Handy–Bessis bounds for a planar rotor in the potential −sin 2φ − 4 cos 3φ

A planar rotor has H = n² + V in units of its rotational constant, with V = −sin 2φ − 4 cos 3φ and n = −i d/dφ on functions of period 2π. V has a local minimum of −4.88 at φ ≈ −2.12; a local minimum of −4.06 at φ ≈ 0.0555; a local minimum of −3.15 at φ ≈ 2.06; a local maximum of 3.15 at φ ≈ 1.08; a local maximum of 4.06 at φ ≈ 3.09; a local maximum of 4.88 at φ ≈ −1.02. Bound the lowest level, E₀.

Bounds, including derived ones, are rounded outwards (lower ones down, upper ones up). Widths come from the printed numbers.

The lowest state has no node, so cₜ = ∫ψ cos tφ dφ and sₜ = ∫ψ sin tφ dφ are the moments of a positive measure. For a test function h, (H − E)h = R with
  R = −h″ + (−sin 2φ − 4 cos 3φ − E)h.
At E = E₀, ∫Rψ dφ = 0. Taking h = cos tφ and sin tφ gives
  −2cₜ₊₃ + [t² − E]cₜ − 2cₜ₋₃ − 0.5sₜ₊₂ + 0.5sₜ₋₂ = 0
  0.5cₜ₊₂ − 0.5cₜ₋₂ − 2sₜ₊₃ + [t² − E]sₜ − 2sₜ₋₃ = 0
With c₀ = 1, in terms of E, c₁, s₁, c₂, s₂ and s₃,
  c₃ = −0.25E − 0.25s₂
  s₄ = (−E − 4c₁ + 8s₁ − 8Es₁ + 15s₂)/16
  c₄ = 0.5c₁ − 0.5Ec₁ − 0.25s₁ − c₂ − 0.25s₃
  s₅ = (−4 + 2c₁ − 2Ec₁ + 15s₁ − 4c₂ + 32s₂ − 8Es₂ − s₃)/16
  c₅ = (E − 60c₁ − 8s₁ + 8Es₁ + 128c₂ − 32Ec₂ − 15s₂)/64

Their Toeplitz matrix must be positive. Where that fails, some h has R > 0, which the integral above forbids at E₀. The table has the best bounds found as more moments are used, each with an exactly checked h. Diagonalization guides the search for E. The interval's width is relative to the first excitation energy, E₁ − E₀ ≈ 0.611.

moments up to | matrix size | E₀ | width | seconds
harmonic 4 | 5 | [−4.46, 3.67] | 13 | 0.02
harmonic 6 | 7 | [−2.19, 0.03] | 3.6 | 0.02
harmonic 8 | 9 | [−1.71, −0.43] | 2.1 | 0.03
harmonic 10 | 11 | [−1.22, −1.05] | 0.28 | 0.06
harmonic 12 | 13 | [−1.148, −1.133] | 0.025 | 0.07
harmonic 14 | 15 | [−1.1411, −1.1395] | 0.0026 | 0.09
harmonic 16 | 17 | [−1.140324, −1.140244] | 1.3×10⁻⁴ | 0.1
harmonic 20 | 21 | [−1.14028426, −1.14028407] | 3.1×10⁻⁷ | 0.3

E₀ is concave in the coefficient of sin 2φ in V, with slope ⟨sin 2φ⟩. The same method gives E₀ ≥ −1.16217924 at −1.04 and E₀ ≥ −1.11878386 at −0.96. The chords to E₀ ≤ −1.14028407 at −1 put ⟨sin 2φ⟩ in [0.5375, 0.5474], and diagonalization gives 0.5426.

Perturbation theory about the free rotor multiplies its lowest state by 1 + h₁ + h₂ + …, with
  h₁ = (9 sin 2φ + 16 cos 3φ)/36
  h₂ = (−187200 sin φ − 2025 cos 4φ + 7488 sin 5φ + 6400 cos 6φ)/259200
Its energy term vanishes at orders 3 and 5. Its partial sums, of the terms as rounded, compare with the best bounds on E₀ as follows.

order | energy term | sum | (sum − nearer bound)/(E₁ − E₀)
0 and 1 | 0 | 0 | 1.9
2 | −73/72 ≈ −1.0139 | −1.0139 | 0.21
4 | ≈ −0.1509 | −1.1648 | −0.040
6 | ≈ −0.0487 | −1.2135 | −0.12

Let E* be the lowest level for V = −sin 2φ − 2 cos 3φ. With test functions h,
  R = −h″ + (−sin 2φ − 2 cos 3φ − E)h
  −cₜ₊₃ + [t² − E]cₜ − cₜ₋₃ − 0.5sₜ₊₂ + 0.5sₜ₋₂ = 0
  0.5cₜ₊₂ − 0.5cₜ₋₂ − sₜ₊₃ + [t² − E]sₜ − sₜ₋₃ = 0
  c₃ = −0.5E − 0.5s₂
  s₄ = −0.25E − 0.5c₁ + s₁ − Es₁ + 0.75s₂
  c₄ = c₁ − Ec₁ − 0.5s₁ − c₂ − 0.5s₃
At E = −1.2,
  h = 5.3 + sin 2φ + cos 3φ
  h″ = −4 sin 2φ − 9 cos 3φ
  R = 4.86 + 1.5 sin φ − 0.1 sin 2φ − 0.4 cos 3φ + 0.5 cos 4φ − 1.5 sin 5φ − cos 6φ
R is positive, with minimum 0.38 at φ ≈ −2.15. As h > 0 too, the local energy E + R/h exceeds E, and E* > −1.2 (Barta).
Moments up to harmonic 20 put E* in [−0.399510062, −0.399510056], and E* − E₀ in [0.740774008, 0.740774204].